Choosing moments to bound the energy of a C₂₂H₁₆ non-Kekulé diradical with four hexagons in the Hubbard model

The molecule is C₂₂H₁₆, with the SMILES [CH2]c1cc([CH]c2ccccc2)cc2ccc3ccccc3c12. Its 22 carbons, numbered in that order, have one π orbital each, and the 25 bonds are 1–2–…–11, 12–13–…–22, 2–22, 4–12, 6–11, 13–22 and 16–21. The Hamiltonian is H = −t Σ hᵢⱼ + U Σ nᵢ↑nᵢ↓, where hᵢⱼ = Σσ (c†ᵢσ cⱼσ + h.c.) hops along a bond. Here t = 1 and U = 2, so energies are in units of t.

E₀ is the lowest energy of this finite lattice model with 22 π electrons. Which of eight families of constraints raise a lower bound on it most?

Bounds are rounded outwards (lower ones down, upper ones up). Unless stated otherwise, gaps and percentages come from the printed numbers.

The Hückel levels are ±2.484, ±2.185, ±1.994, ±1.599, ±1.550, ±1.225, ±1.166, ±1, ±0.923, ±0.638 and 0 (twice), so 22 free electrons leave an open shell, with two in the two orbitals at 0, at a total of −29.53. With the interaction, the best determinant found, with Sᶻ = 1, gives E₀ ≤ −19.010, and a matrix-product state of bond dimension 200 gives E₀ ≤ −20.263. Their difference, 1.253, serves as the correlation energy.

A ground state makes the matrix ⟨A†B⟩ positive semidefinite for A, B in any list of operators, and has ⟨A†(Σnᵢ − 22)⟩ = 0, so the least ⟨H⟩ under these conditions is a lower bound. The first list has 1, cᵢσ, nᵢ, nᵢ↑nᵢ↓, cᵢ↑cᵢ↓, the spins Sᵢ and their adjoints. Averaging over spin rotations, particle–hole conjugation and the symmetry (7↔11, 8↔10) leaves 892 unknown moments, and the bound is −29.529, which up to rounding is no better than dropping the interaction. No state has the optimal moments found. They make atom 2 empty, single and double with probabilities p₀ = 0.000, p₁ = 1.000 and p₂ = 0.000, for which Cauchy–Schwarz limits √(⟨h₁₂⟩² + ⟨h₂₃⟩² + ⟨h₂,₂₂⟩²) to √(8p₁)(√p₀ + √p₂) = 0.00, yet they have √(1.327² + 1.105² + 0.887²) = 1.94.

At atom 2 the equations of motion are
  [c₂↑, H] = −c₁↑ − c₃↑ − c₂₂↑ + 2n₂↓c₂↑,
  [n₂↓c₂↑, H] = 2n₂↓c₂↑ − (n₂↓c₁↑ − S⁻₂c₁↓ + c†₁↓c₂↑c₂↓) − (n₂↓c₃↑ − S⁻₂c₃↓ + c†₃↓c₂↑c₂↓) − (n₂↓c₂₂↑ − S⁻₂c₂₂↓ + c†₂₂↓c₂↑c₂↓).
They suggest some of these eight candidates, each taken together with adjoints, spin-rotated images and i ↔ j:
- Hubbard operators: nᵢ↓cᵢ↑ on the 22 atoms
- bond hops: c†ᵢσ cⱼσ′ on the 25 bonds
- spin-dressed electrons: Sᶻᵢcⱼ↑ + S⁻ᵢcⱼ↓ on the 25 bonds
- pair-dressed holes: c†ⱼ↓cᵢ↑cᵢ↓ on the 25 bonds
- electron triples: cᵢ↑cᵢ↓cⱼ↑ on the 25 bonds
- spin-dressed Hubbard operators: Sᶻᵢ(nⱼ↓ − ½)cⱼ↑ + S⁻ᵢ(nⱼ↑ − ½)cⱼ↓ on the 25 bonds
- two-site density matrices: ρ ⪰ 0 on the 25 bonds
- three-site density matrices: ρ ⪰ 0 on the 35 connected triples

Each round tries every candidate left. The table gives the share of the remaining gap that it closes, and the best is kept. A row ends when its family is kept, and too large means over 3500 moments. Nothing tried in round 4 reaches 2%, so we stop there. Figures for sets whose bounds aren't printed use unrounded values.

candidate | round 1 | round 2 | round 3 | round 4
Hubbard operators | 88%
bond hops | 75% | 0% | too large | too large
spin-dressed electrons | 0% | 56%
pair-dressed holes | 42% | 7% | too large | too large
electron triples | 0% | 0% | 0% | too large
spin-dressed Hubbard operators | 0% | 18% | too large | too large
two-site density matrices | 27% | 0% | 0% | 0%
three-site density matrices | 62% | 9% | 8%

round | added | moments | largest block | seconds for the kept set | E₀ ≥ | gap/correlation energy
1 | Hubbard operators | 1176 | 40 | 1.0 | −21.411 | 92%
2 | spin-dressed electrons | 2421 | 84 | 6.5 | −20.765 | 40%
3 | three-site density matrices | 3329 | 84 | 23 | −20.724 | 37%

The spin-dressed electrons work together with the Hubbard operators: they raise the bound by under 0.001 in round 1, but by 0.646 in round 2. Once the Hubbard operators are in, the gain from bond hops falls from 6.927 to under 0.001. Leaving one family out of the final set multiplies its gap by 2.9 (Hubbard operators), 2.3 (spin-dressed electrons) and 1.09 (three-site density matrices).

Here are some uncertified moments of the optima found, beside the symmetry-averaged trial state's. Spin correlations are left out where the energy needn't fix them yet.

moment | round 1 | round 2 | round 3 | trial state
⟨n₁↑n₁↓⟩ | 0.077 | 0.094 | 0.099 | 0.103
⟨n₂↑n₂↓⟩ | 0.172 | 0.178 | 0.182 | 0.192
⟨n₃↑n₃↓⟩ | 0.118 | 0.142 | 0.148 | 0.163
⟨n₄↑n₄↓⟩ | 0.171 | 0.180 | 0.184 | 0.195
⟨n₅↑n₅↓⟩ | 0.107 | 0.134 | 0.139 | 0.144
⟨n₆↑n₆↓⟩ | 0.171 | 0.181 | 0.184 | 0.196
⟨n₇↑n₇↓⟩ | 0.141 | 0.161 | 0.163 | 0.177
⟨h₁₂⟩ | 1.240 | 1.173 | 1.166 | 1.149
⟨h₂₃⟩ | 1.053 | 1.071 | 1.083 | 1.101
⟨h₂,₂₂⟩ | 0.878 | 0.895 | 0.900 | 0.892
⟨h₃₄⟩ | 1.075 | 1.071 | 1.081 | 1.068
⟨h₄₅⟩ | 1.020 | 1.009 | 1.012 | 0.995
⟨h₄,₁₂⟩ | 1.057 | 1.062 | 1.062 | 1.091
⟨h₅₆⟩ | 1.028 | 1.002 | 1.008 | 0.947
⟨S₁·S₂⟩ | – | −0.265 | −0.245 | −0.233
⟨S₂·S₃⟩ | – | −0.219 | −0.190 | −0.191
⟨S₂·S₂₂⟩ | – | −0.155 | −0.125 | −0.115
⟨S₃·S₄⟩ | – | −0.206 | −0.187 | −0.176
⟨S₄·S₅⟩ | – | −0.194 | −0.169 | −0.161
⟨S₄·S₁₂⟩ | – | −0.203 | −0.180 | −0.183

With the multipliers checked in interval arithmetic, the families kept give −20.724 ≤ E₀ ≤ −20.263.